A donor and its image at an impenetrable interface

Let r₁ and r₂ be the distances from z = −1 and z = 1 on the axis. An electron is kept to z > 0, with ψ = 0 on the boundary and H = −½∇² + 0.25/r₁ − 1/r₂ (its own image is neglected), in effective atomic units. Enclose E, the lowest level that is even in y, in the continuum (y, z) plane.

Bounds are rounded outwards (lower ones down, upper ones up), as are the least and greatest ratios before they are added. Gaps come from the printed numbers.

Removing the wall and the repulsion gives E ≥ −2.

With ξ, η = (r₁ ± r₂)/2 and ψ = f(ξ)g(η), 2r₁r₂(H − ε)ψ/ψ = α(ξ) + β(η), where
  αf = (1 − ξ²)f″ − ξf′ − (2εξ² + 1.5ξ)f,
  βg = (η² − 1)g″ + ηg′ + (2εη² − 2.5η)g.
For positive f and g that vanish at the wall, min α + min β ≥ 0 proves E ≥ ε, and max α + max β ≤ 0 proves E ≤ ε, since (H − ε)ψ/ψ then has one sign (Barta). Write ε = −p²/2. Put t = (ξ − 1)/(ξ + 1) in f and η = 1 − t in g, with derivatives in t from now on. The form f = e^(−pξ)(ξ + 1)^σ u(t), with σ = 0.75/p − 0.5, keeps α bounded. When a quotient's numerator and denominator are expanded in t^j(1 − t)^(n − j), it is a weighted mean of the ratios of their coefficients.

At p = 1.89:
  3969αu = −(3969t − 7938t² + 3969t³)u″ − (1984.5 − 38762.64t + 6772.5t²)u′ + (15930.3249 − 247t)u,
  u = 58 + t,
  α = (921974.3442 + 40366.9649t − 7019.5t²)/[3969(58 + t)],
  with ratios 921974.3442/230202 ≈ 4.0051, 1884315.6533/464373 ≈ 4.0578, 955321.8091/234171 ≈ 4.0796.
  βg = −(2t − t²)g″ − (1 − t)g′ − (6.0721 − 9.6442t + 3.5721t²)g, and a finite β needs g″(1) = 0,
  g = (1 − t)(64 − 70t + 59t² − 30t³ + 14t⁴ − 4t⁵ + t⁶) = 64 − 134t + 129t² − 89t³ + 44t⁴ − 18t⁵ + 5t⁶ − t⁷,
  β = (−254.6144 + 268.2758t − 184.9623t² + 45.2178t³ − 27.0893t⁴ + 44.4702t⁵ − 45.6583t⁶ + 23.9326t⁷ − 3.5721t⁸)/(64 − 70t + 59t² − 30t³ + 14t⁴ − 4t⁵ + t⁶),
  with ratios −254.6144/64 ≈ −3.9784, −1768.6394/442 ≈ −4.0014, −5436.2349/1361 ≈ −3.9943, −9689.1706/2438 ≈ −3.9742, −11008.7898/2779 ≈ −3.9614, −8179.7084/2066 ≈ −3.9592, −3892.4514/980 ≈ −3.9719, −1085/272 ≈ −3.9890, −134/34 ≈ −3.9412.
Since 4.005 − 4.002 > 0, E ≥ −1.7861.

At p = 1.86:
  1922αu = −(1922t − 3844t² + 1922t³)u″ − (961 − 18515.68t + 3255t²)u′ + (7434.2712 − 111t)u,
  u = 1,
  α = (7434.2712 − 111t)/1922,
  with ratios 7434.2712/1922 ≈ 3.8680, 7323.2712/1922 ≈ 3.8102.
  βg = −(2t − t²)g″ − (1 − t)g′ − (5.9596 − 9.4192t + 3.4596t²)g,
  g = (1 − t)(71 − 77t + 65t² − 34t³ + 18t⁴ − 7t⁵ + 2t⁶) = 71 − 148t + 142t² − 99t³ + 52t⁴ − 25t⁵ + 9t⁶ − 2t⁷,
  β = (−275.1316 + 275.6524t − 157.284t² − 64.7364t³ + 158.6004t⁴ − 79.1108t⁵ − 42.1264t⁶ + 43.0556t⁷ − 6.9192t⁸)/(71 − 77t + 65t² − 34t³ + 18t⁴ − 7t⁵ + 2t⁶),
  with ratios −275.1316/71 ≈ −3.8751, −1925.4004/491 ≈ −3.9214, −5931.402/1514 ≈ −3.9177, −10627.1096/2715 ≈ −3.9142, −12135.7196/3098 ≈ −3.9173, −8997.2888/2306 ≈ −3.9017, −4249.4648/1095 ≈ −3.8808, −1183/304 ≈ −3.8914, −148/38 ≈ −3.8947.
Since 3.868 − 3.875 < 0, E ≤ −1.7298.

Polynomials fitted to flatten α and β do better, and are checked exactly. Numerical solutions guide the fits and each ε. The ranges are taken at ε ≈ E, and gaps are relative to the free level's binding 2 for charge 1. Degree 2 was dropped as too coarse.
degree | range of α | range of β | lower | upper | relative gap | seconds
3 | 2.4e-5 | 0.45 | −2.09 | −1.48 | 0.31 | 0.2
4 | 2.6e-6 | 0.36 | −1.99 | −1.55 | 0.22 | 0.1
6 | 4.5e-8 | 0.010 | −1.764 | −1.752 | 0.0060 | 0.1
8 | 1.1e-9 | 2.9e-4 | −1.75796 | −1.75764 | 1.6e-4 | 0.1
11 | 6.1e-12 | 1.7e-6 | −1.7578024 | −1.7578005 | 9.5e-7 | 0.2
α and β approach the separation constants 3.937 and −3.937 (uncertified).

Varying the nucleus's z:
nucleus's z | lower | upper
0.7 | −1.4639 | −1.4638
0.9 | −1.6914 | −1.6913
1 | −1.7579 | −1.7578
1.4 | −1.8837 | −1.8836